Magnetization curves of an Ising model on the square-kagome lattice, with J₁, J₂ and J₃

The infinite square-kagome lattice has sites (−1,−1), (1,−1), (−1,1), (1,1) of type A and (3,0), (0,3) of type B, repeated with periods (6,0) and (0,6), with metric R² = x² + y². Each site has a spin σ = ±1, and H = Σ J σᵢσⱼ, counting each pair once, with couplings labelled by symmetry class.

class | R² | example | pairs per site
1 | 4 | (−1,1) to (1,1), A–A | 2/3
2 | 5 | (1,1) to (3,0), A–B | 4/3
3 | 8 | (−1,−1) to (1,1), A–A | 1/3

Bound the least energy per site E₀ at each magnetization M from 0 to 1, for (J₁, J₂, J₃) = (4, 4, 1), (4, −1, 1), (3, 2, 2), (4, −3, 3) and (3, 1, −3).

With spatial averages M = ⟨σ⟩ and C = ⟨σᵢσⱼ⟩, the energy per site is E = (2/3)J₁C₁ + (4/3)J₂C₂ + (1/3)J₃C₃. An inequality that holds in every state of a small cluster can be averaged over all the cluster's symmetry images. That makes it a linear constraint on these moments in any configuration, periodic or not. Below, a, b, c, … are the values on a cluster's sites, in order, and brackets give the classes of their pairs. Coexisting domains of two structures attain the chord between their points (M, E). Kanamori's method proves a chord to be E₀ by writing E minus the chord as a sum of nonnegative terms. Overall M = (2M_A + M_B)/3.

For (4, 4, 1), E = (8/3)C₁ + (16/3)C₂ + (1/3)C₃. A search of periodic cells suggests these structures, with moments (M_A, M_B, C₁, C₂, C₃):
I: σ = +1 only at (0,−3), (−1,1), (1,1), (−1,5), (1,5), with periods (6,6), (6,−6) (12-site cell); (0, −1/2, 0, −1/2, −1); M = −1/6, E = −3
II: σ = −1 only at (1,−1), (−3,0), (1,1), (5,1), (−1,5), with periods (6,6), (6,−6) (12-site cell); (0, 1/2, 0, −1/2, −1); M = 1/6, E = −3
III: σ = −1 only where x + y ≡ 2, 4, 9 mod 12 (12-site cell); (1/2, 0, 0, −1/2, 0); M = 1/3, E = −8/3
IV: σ = −1 only where x + y ≡ 2 mod 3 (6-site cell); (1/2, 1, 0, 1/2, 0); M = 2/3, E = 8/3
V: σ = +1 everywhere; (1, 1, 1, 1, 1); M = 1, E = 25/3

On the triangle a (1,−1), b (3,0), c (1,1) [types ABA; ac in class 1; ab, bc in 2], ⟨(a+b+c)²⟩ = 3 + 2C₁ + 4C₂ ≥ 1, as the sum is odd, so L₁ = 1 + C₁ + 2C₂ ≥ 0.
Chord I–II is exact, as E + 3 = (8/3)L₁ + (1/3)(1 + C₃) ≥ 0.
On (−1,−1), (1,1) [types AA; in class 3], L₂ = ⟨(1−a)(1−b)⟩ = 1 − 2M_A + C₃ ≥ 0.
On (3,0), (1,1) [types BA; in class 2], L₃ = ⟨(1−a)(1−b)⟩ = 1 − M_A − M_B + C₂ ≥ 0.
On the square a (−1,−1), b (1,−1), c (−1,1), d (1,1) [types AAAA; ab, ac, bd, cd in 1; ad, bc in 3], ⟨(a+b+c+d−1)²⟩ = 5 − 8M_A + 8C₁ + 4C₃ ≥ 1, so L₄ = 1 − 2M_A + 2C₁ + C₃ ≥ 0.
Chord II–III is exact, as E − (2M − 10/3) = (7/3)L₁ + (1/6)L₂ + (2/3)L₃ + (1/6)L₄ ≥ 0.
On (−1,1), (1,1) [types AA; in class 1], L₅ = ⟨(1−a)(1−b)⟩ = 1 − 2M_A + C₁ ≥ 0.
Chord III–IV is exact, as E − (16M − 8) = (1/6)L₂ + (16/3)L₃ + (1/6)L₄ + (7/3)L₅ ≥ 0.
Chord IV–V is exact, as E − (17M − 26/3) = (1/3)L₂ + (16/3)L₃ + (8/3)L₅ + (1/3)(1 − M_B) ≥ 0.

So in a field, with energy E − hM, M = 1/6 for 0 < h < 2, M = 1/3 for 2 < h < 16, M = 2/3 for 16 < h < 17 and M = 1 for h > 17. A linear program at fixed M also bounds E₀, starting from the range that the one-site moments leave each term alone (Fréchet's inequalities). The table gives its bound at the M of II, III and IV as larger clusters are admitted, and the worst gap there, relative to the 97/27 by which III beats a random arrangement with the same M, which has E = 25/27.

M | 1/6 | 1/3 | 2/3 | gap
each term alone (Fréchet) | −17/3 | −3 | 8/3 | 74%
plus L on ≤ 3 sites | −3 | −3 | 8/3 | 9.3%
plus L on ≤ 4 sites | −3 | −8/3 | 8/3 | 0

For (4, −1, 1), E = (8/3)C₁ − (4/3)C₂ + (1/3)C₃. The candidates are:
VI: σ = +1 only at (−1,−13), (1,−11), (1,−7), (−1,−5), (−1,−1), (1,1), (1,5), (−1,7), (1,11), (−1,13), with periods (6,0), (0,30) (30-site cell); (0, −1, −1, 0, 1); M = −1/3, E = −7/3
VII: σ = −1 only where x + y ≡ 1, 2 mod 3 (6-site cell); (0, 1, −1, 0, 1); M = 1/3, E = −7/3
IV: M = 2/3, E = −2/3
V: M = 1, E = 5/3

On the sites of L₅, L₆ = ⟨(1+a)(1+b)⟩ = 1 + 2M_A + C₁ ≥ 0.
On the sites of L₁, (a−b+c)² ≥ 1 gives L₇ = 1 + C₁ − 2C₂ ≥ 0.
Chord VI–VII is exact, as E + 7/3 = (1/3)L₄ + (1/3)L₆ + (2/3)L₇ + (1 + C₁) ≥ 0.
Chord VII–IV is exact, as E − (5M − 4) = (1/3)L₄ + (4/3)L₅ + (2/3)L₇ + (5/3)(1 − M_B) ≥ 0.
Chord IV–V is exact, as E − (7M − 16/3) = (1/3)L₂ + 2L₅ + (2/3)L₇ + (7/3)(1 − M_B) ≥ 0.
So M = 1/3 for 0 < h < 5, M = 2/3 for 5 < h < 7 and M = 1 for h > 7. At M = 1/3 the linear program's bound, with Fréchet's inequalities always kept, drops from −7/3 to −3 without L₄. No other single L matters there.

For (3, 2, 2), E = 2C₁ + (8/3)C₂ + (2/3)C₃. The candidates are:
I: M = −1/6, E = −2
II: M = 1/6, E = −2
VII: M = 1/3, E = −4/3
IV: M = 2/3, E = 4/3
V: M = 1, E = 16/3

On the sites of L₂, L₈ = ⟨(1+a)(1+b)⟩ = 1 + 2M_A + C₃ ≥ 0.
Chord I–II is exact, as E + 2 = (4/3)L₁ + (1/3)L₄ + (1/3)L₈ ≥ 0.
Chord II–VII is exact, as E − (4M − 8/3) = (2/3)L₁ + (4/3)L₃ + (2/3)L₄ ≥ 0.
Chord VII–IV is exact, as E − (8M − 4) = (8/3)L₃ + (2/3)L₄ + (2/3)L₅ ≥ 0.
Chord IV–V is exact, as E − (12M − 20/3) = (2/3)L₂ + (8/3)L₃ + 2L₅ + (4/3)(1 − M_B) ≥ 0.
So M = 1/6 for 0 < h < 4, M = 1/3 for 4 < h < 8, M = 2/3 for 8 < h < 12 and M = 1 for h > 12. At M = 1/6 the linear program's bound drops from −2 to −8/3 without L₁ and −8/3 without L₄. No other single L matters there.

For (4, −3, 3), E = (8/3)C₁ − 4C₂ + C₃. The candidates are:
VIII: σ = +1 only at (−1,1), (1,1), (0,3), (−1,5), (1,5), with periods (6,6), (6,−6) (12-site cell); (0, −1/2, 0, 1/2, −1); M = −1/6, E = −3
IX: σ = −1 only at (1,−1), (3,0), (1,1), (5,1), (−1,5), with periods (6,6), (6,−6) (12-site cell); (0, 1/2, 0, 1/2, −1); M = 1/6, E = −3
IV: M = 2/3, E = −2
V: M = 1, E = −1/3

Chord VIII–IX is exact, as E + 3 = (1/3)L₄ + 2L₇ + (1/3)L₈ + (1/3)(1 + C₃) ≥ 0.
On the sites of L₃, L₉ = ⟨(1−a)(1+b)⟩ = 1 + M_A − M_B − C₂ ≥ 0.
Chord IX–IV is exact, as E − (2M − 10/3) = (1/2)L₂ + (1/2)L₄ + (5/3)L₇ + (2/3)L₉ ≥ 0.
Chord IV–V is exact, as E − (5M − 16/3) = L₂ + (2/3)L₅ + 2L₇ + (5/3)(1 − M_B) ≥ 0.
So M = 1/6 for 0 < h < 2, M = 2/3 for 2 < h < 5 and M = 1 for h > 5. At M = 1/6 the linear program's bound drops from −3 to −11/3 without L₄ and −46/9 without L₇. No other single L matters there.

For (3, 1, −3), E = 2C₁ + (4/3)C₂ − C₃. The candidates are:
VI: M = −1/3, E = −3
VII: M = 1/3, E = −3
V: M = 1, E = 7/3

Chord VI–VII is exact, as E + 3 = (2/3)L₁ + (4/3)(1 + C₁) + (1 − C₃) ≥ 0.
Chord VII–V is exact, as E − (8M − 17/3) = (4/3)L₃ + 2L₅ + (4/3)(1 − M_B) + (1 − C₃) ≥ 0.
So M = 1/3 for 0 < h < 8 and M = 1 for h > 8.

The searches whose results were kept took 0.2 s.